Lowest energy at 1 flux quantum per cell in a rectangular lattice with plane group p2mm

A spinless charge in the infinite plane has H = (−i∇ − A)² + V, with

V = −0.1 C₁ − 0.2 C₂
C₁ = cos y
C₂ = cos x cos y

The coordinates are the phases bᵢ·r of the cell's reciprocal basis, so ∇² = ∂x² + 0.5∂y², with energies in units of ħ²b₁²/2m. Reciprocal vectors G = (h, j) have integer entries, and |G|² = h² + 0.5j². Lengths are in units of 1/b₁. The field B = curl A is uniform, and B times the cell's area is 2π × 1. Bound the bottom E₀ of the spectrum.

Bounds are rounded outwards (lower ones down, upper ones up) unless marked ≈, and the factors exp(−X/2) and √(1 − exp(−X)) below are rounded up. Percentages come from the printed numbers.

The cell's area is 4π²/√0.5, so B ≈ 0.1125395, and without V the Landau levels are (2n + 1)B. Term by term, V ≥ v = −(0.1×1 + 0.2×1) = −0.3. Hence E₀ ≥ B + v ≥ −0.1875. By the diamagnetic inequality, E₀ is also at least its value with no field, which plane waves put above −0.0168. To mix the two, let K = (−i∇ − A)² ≥ B and write H = 0.6K + (0.4K + V). The bracket is at least the bottom of −0.4∇² + V, which plane waves put above −0.0424. So E₀ ≥ 0.6B − 0.0424 ≥ 0.0251, better than either.

Let P project on the lowest Landau level. It turns a wave exp(iG·r) into exp(−X/2) times a unitary, with X = |G|²/2B. These are the waves of V and V²:

wave | G² | sum of coefficients' sizes ≤ | X | exp(−X/2) ≤
C₁ | 0.5 | 1 | 2.22 | 0.330
C₂ | 1.5 | 1 | 6.66 | 0.036
C₃ = cos x | 1 | 1 | 4.44 | 0.109
C₄ = cos 2y | 2 | 1 | 8.89 | 0.012
C₅ = cos x cos 2y | 3 | 1 | 13.3 | 0.002
C₆ = cos 2x | 4 | 1 | 17.8 | 0.001
C₇ = cos 2x cos 2y | 6 | 1 | 26.7 | 0.001

So ‖PVP‖ ≤ 0.1×0.33 + 0.2×0.036 = 0.0402. Each wave leaks out of the level with amplitude √(1 − exp(−X)), so the squared coupling to higher levels is at most (0.1×0.945 + 0.2×1)² ≤ 0.0868. It's also at most ‖PV²P‖, and
V² = 0.015 + 0.02 C₃ + 0.015 C₄ + 0.02 C₅ + 0.01 C₆ + 0.01 C₇
makes that at most 0.015 + 0.02×0.109 + 0.015×0.012 + 0.02×0.002 + 0.01×0.001 + 0.01×0.001 ≤ 0.0175. The two blocks of H are at least B − 0.0402 ≥ 0.07233 and 3B + v ≥ 0.03761. The 2×2 matrix with that diagonal and squared coupling 0.0175 gives E₀ ≥ −0.0785, which is no improvement. From above, the level's Gaussian state damps each wave by exp(−X). Centred at (0, 0)π, where C₁ ≈ 1.00 and C₂ ≈ 1.00, it gives E₀ ≤ 0.1015.

The unitaries for (1, 0) and (0, 1) commute up to exp(±2πi × 1), so they reduce to plain phases exp(iθ₁) and exp(iθ₂). Now let P keep N levels. At each θ, Ritz's method gives an upper bound. Any E < (2N + 1)B + v is a lower one if no eigenvalue falls below it on subtracting [PV²P − (PVP)²]/[(2N + 1)B + v − E] (Schur). The best state's energy is stationary in θ, so a grid of half-spacing δ misses it by at most ½Σ|V(G)|(|h| + |j|)²δ² ≈ 0.450δ², an allowance that the lower bounds include.

N | (2N + 1)B + v | E₀ ≥ | E₀ ≤ | width/(B − E₀) | allowance for θ | time
1 | 0.04 | −0.0710 | 0.0725 | 281% | 0.0015 | 0.9 s
2 | 0.26 | 0.0168 | 0.0725 | 109% | 0.0015 | 0.7 s
4 | 0.71 | 0.0525 | 0.0689 | 32% | 0.00017 | 1.1 s
8 | 1.61 | 0.0608 | 0.0628 | 3.9% | 1.9×10⁻⁵ | 1.2 s
32 | 7.02 | 0.061474 | 0.061494 | 0.039% | 1.9×10⁻⁵ | 2.6 s

So 0.061474 ≤ E₀ ≤ 0.061494, and the lattice lowers the energy by between 0.051045 and 0.051066. The lowest level's upper bound alone finds 78% of the proved 0.051045. At other fields:

flux quanta | B | E₀ | B − E₀
0 | 0 | [−0.0168, −0.0167] | [0.0167, 0.0168]
1 | 0.1125395 | [0.061474, 0.061494] | [0.051045, 0.051066]
2 | 0.22508 | [0.1549, 0.1550] | [0.0700, 0.0702]